Bounds from closed walks for the Hubbard model on a chain with four-rings and four sites per cell at n = 1

Spin-½ electrons move on an infinite one-dimensional lattice with sites A, B, C and D in each cell. Each cell's bonds, with the far end's cell offset in brackets, are of five types:
  α: A–B
  β: A–D, B–C(1)
  γ: B–C, A–D(1)
  δ: C–D
  ζ: D–C(1)
Coordination numbers are 3 for A and B, and 4 for C and D.

  H = −Σ_bonds t T_ij + Σ_sites U d_i,

with T_ij = Σ_σ (c†_iσ c_jσ + h.c.), n_i = n_i↑ + n_i↓ and d_i = n_i↑ n_i↓. Here t = 1 and U = 12. There is n = 1 electron per site, and e is the ground-state energy per site. What do closed walks prove about e and ⟨d⟩?

Bounds are rounded outwards (lower ones down, upper ones up). Gaps come from the printed bounds, as does the percentage after “at least”, which is rounded down.

The Langer–Mattis bound. The lattice is bipartite, with A and C on one side and B and D on the other, so averaging over particle–hole conjugation makes every ⟨n_iσ⟩ = ½. Then b_iσ = (2n_i,−σ − 1)c_iσ has {b, b†} = 1 and ⟨{c, b†}⟩ = 0, so c and b obey Pauli's principle as two orbitals would. Since d = (c†b + b†c)/4 + n_σ/2, H is quadratic in them apart from U/4 per site, and a level ε of the hopping matrix gives the block [[ε, 1.5], [1.5, 0]] for each spin. Filling the negative levels gives
  e ≥ 3 − avg √(ε² + 9),
where avg is the mean over that matrix's spectrum. The Fermi sea in a staggered magnetic field ±Δ has ⟨d_i⟩ = ¼ − m_i², m_i being its staggered shift of ⟨n_i↑⟩. With |U|m² ≥ 2Δm − Δ²/|U|,
  e ≤ 3 + Δ²/12 − avg √(ε² + Δ²).

At wave number k the levels solve ε⁴ − (7 + 6 cos k)ε² + 2 + 2 cos k = 0. Let w count the walks of j steps to each site. Then Σw², averaged over the start, is M_2j = avg ε^2j.
  From A (and likewise B), by j:
    1: 1 on B, D, D(1). Σw² = 3.
    2: 3 on A, C(1); 2 on C; 1 on A(−1), A(1), C(2). Σw² = 25.
    3: 9 on D; 8 on B, D(1); 5 on B(1); 3 on B(−1), D(−1); 2 on D(2); 1 on B(2). Σw² = 257.
    4: 30 on C(1); 25 on A; 23 on C; 16 on C(2); 15 on A(−1), A(1); 6 on C(−1); 3 on A(−2), A(2), C(3). Σw² = 2823.
    5: 93 on D; 86 on D(1); 78 on B; 61 on B(1); 47 on D(−1); 44 on B(−1); 37 on D(2); 22 on B(2); 9 on B(−2), D(−2); 6 on D(3); 3 on B(3). Σw² = 32055.
    6: 318 on C(1); 262 on C; 257 on A; 206 on C(2); 184 on A(−1), A(1); 109 on C(−1); 68 on C(3); 65 on A(−2), A(2); 18 on C(−2); 9 on A(−3), A(3), C(4). Σw² = 371487.
  From C (and likewise D), by j:
    1: 1 on B(−1), D(−1), B, D. Σw² = 4.
    2: 4 on C; 3 on A(−1); 2 on C(−1), A, C(1); 1 on A(−2). Σw² = 38.
    3: 11 on D; 10 on D(−1); 9 on B(−1); 8 on B; 4 on D(1); 3 on B(−2), D(−2); 2 on B(1). Σw² = 404.
    4: 38 on C; 30 on A(−1); 25 on C(−1), C(1); 23 on A; 16 on A(−2); 6 on C(−2), A(1), C(2); 3 on A(−3). Σw² = 4496.
    5: 116 on D; 109 on D(−1); 93 on B(−1); 86 on B; 60 on D(1); 50 on D(−2); 47 on B(−2); 37 on B(1); 12 on D(2); 9 on B(−3), D(−3); 6 on B(2). Σw² = 51402.
    6: 404 on C; 318 on A(−1); 299 on C(−1), C(1); 262 on A; 206 on A(−2); 115 on C(−2), C(2); 109 on A(1); 68 on A(−3); 18 on C(−3), A(2), C(3); 9 on A(−4). Σw² = 598230.
So M_2 = (2 × 3 + 2 × 4)/4 = 3.5, M_4 = (2 × 25 + 2 × 38)/4 = 31.5, M_6 = (2 × 257 + 2 × 404)/4 = 330.5, M_8 = (2 × 2823 + 2 × 4496)/4 = 3659.5, M_10 = 41728.5 and M_12 = 484858.5.

In x = ε², the square root has negative even derivatives and positive odd ones. So Gauss's quadrature overestimates its mean, and Radau's, with an extra node at x = 0, underestimates it.
  One Gauss node, at M_2: e ≥ 3 − √(3.5 + 9) ≥ −0.5356.
  One Radau node, at M_4/M_2 = 9 with weight M_2²/M_4 = 7/18, and Δ = 5.7: 3 + 2.7075 − (11/18) × 5.7 − (7/18)√(9 + 32.49) gives e ≤ −0.2807.
More nodes are zeros of the orthogonal polynomials P_(j+1) = εP_j − a_j P_(j−1), with a_j = 3.5, 5.5, 188/77, 11338/3619, 970519/266443, ≈2.5604. Numbers marked ≈ are rounded from exact fractions, which the later steps use. An equation with ≈ has rounded coefficients, and the nodes solve the exact one. Each sum is of weight × square root, and its bound is certified from unrounded values.
  Gauss, to M_6: 77x² − 881x + 658 = 0 at 0.80327 and 10.63828; 0.72580 × 3.13102 + 0.27420 × 4.43151 ≈ 3.48761, so e ≥ −0.4877.
  Radau, to M_8, Δ = 5.7: 329x² − 4795x + 12088 = 0 at 3.24222 and 11.33225; 0.46898 × 5.70000 + 0.31121 × 5.97764 + 0.21981 × 6.61984 ≈ 5.98859, so e ≤ −0.2810.
  Gauss, to M_10: 5669x³ − 103272x² + 444549x − 176458 = 0 at 0.44103, 5.98656 and 11.78938; 0.63341 × 3.07263 + 0.18978 × 3.87125 + 0.17681 × 4.55954 ≈ 3.48709, so e ≥ −0.4871.
  Radau, to M_12, Δ = 5.7: x³ − 20.777x² + 115.73x − 125.2 ≈ 0 at 1.4182361, 7.3523159 and 12.0067718; 0.3523803 × 5.7000000 + 0.3328413 × 5.8230779 + 0.1614624 × 6.3120770 + 0.1533160 × 6.6705901 ≈ 5.9885998, so e ≤ −0.2810.
Walks of 16, 24 or 32 steps give −0.4871 ≤ e ≤ −0.2810, in <0.1 s. By Radau's rule the lower formula is at most −0.4870.

Anderson's bound instead spreads one cell of H − μN over equivalent terms of an operator h on the sites A0 B0 C0 D0 C1 D1, numbered from 1, and takes its lowest level over all particle numbers. Sites are named by position, so B1 is site B of cell 1. The best weights, at μ = 6, round to
  h = −T_12 − 2(T_14 + T_25)/2 − 2(T_16 + T_23)/2 − (T_34 + T_56)/2 − T_45 + 24(d_1 + d_2)/2 + 7.14(d_3 + d_6)/2 + 16.86(d_4 + d_5)/2 − 12(n_1 + n_2)/2 − 3.57(n_3 + n_6)/2 − 8.43(n_4 + n_5)/2.
With 0, 1, 2, … electrons the lowest levels are about 0.00, −7.66, −14.14, −18.51, −22.14, −24.06, −25.858, −24.06, −22.14, −18.51, −14.14, −7.66, 0.00. The proved minimum gives e ≥ [−25.8583 + 6 × 4]/4 ≥ −0.4646.
Below, U varies, and the best bounds' gap is relative to |upper bound|.
U | Langer–Mattis | cluster | upper bound | gap
3 | −0.9860 | −1.0722 | −0.8083 | 22%
6 | −0.7457 | −0.7671 | −0.5121 | 46%
12 | −0.4871 | −0.4646 | −0.2810 | 65%
24 | −0.2757 | −0.2497 | −0.1443 | 73%
48 | −0.1437 | −0.1276 | −0.0727 | 76%
The cluster is better at U = 12, 24 and 48. At large U the two formulas tend to −7/|U| and −3.5/|U|.

At U = 12, a matrix-product state of bond dimension 100 improves the upper bound to −0.3317, so at least 24% of the gap between the two 32-step bounds lies on the upper side. Thus −0.4646 ≤ e ≤ −0.3317. The lower bound comes from the cluster, as worked above. Since e is concave in U with slope ⟨d⟩, the chord to U = 24 gives ⟨d⟩ ≥ (−0.2497 + 0.3317)/12 ≥ 0.006, and that to U = 6 gives ⟨d⟩ ≤ (−0.3317 + 0.7457)/6 ≤ 0.069. Uncertified, the lower formula's slope is 0.030, and the best trial state has 0.024.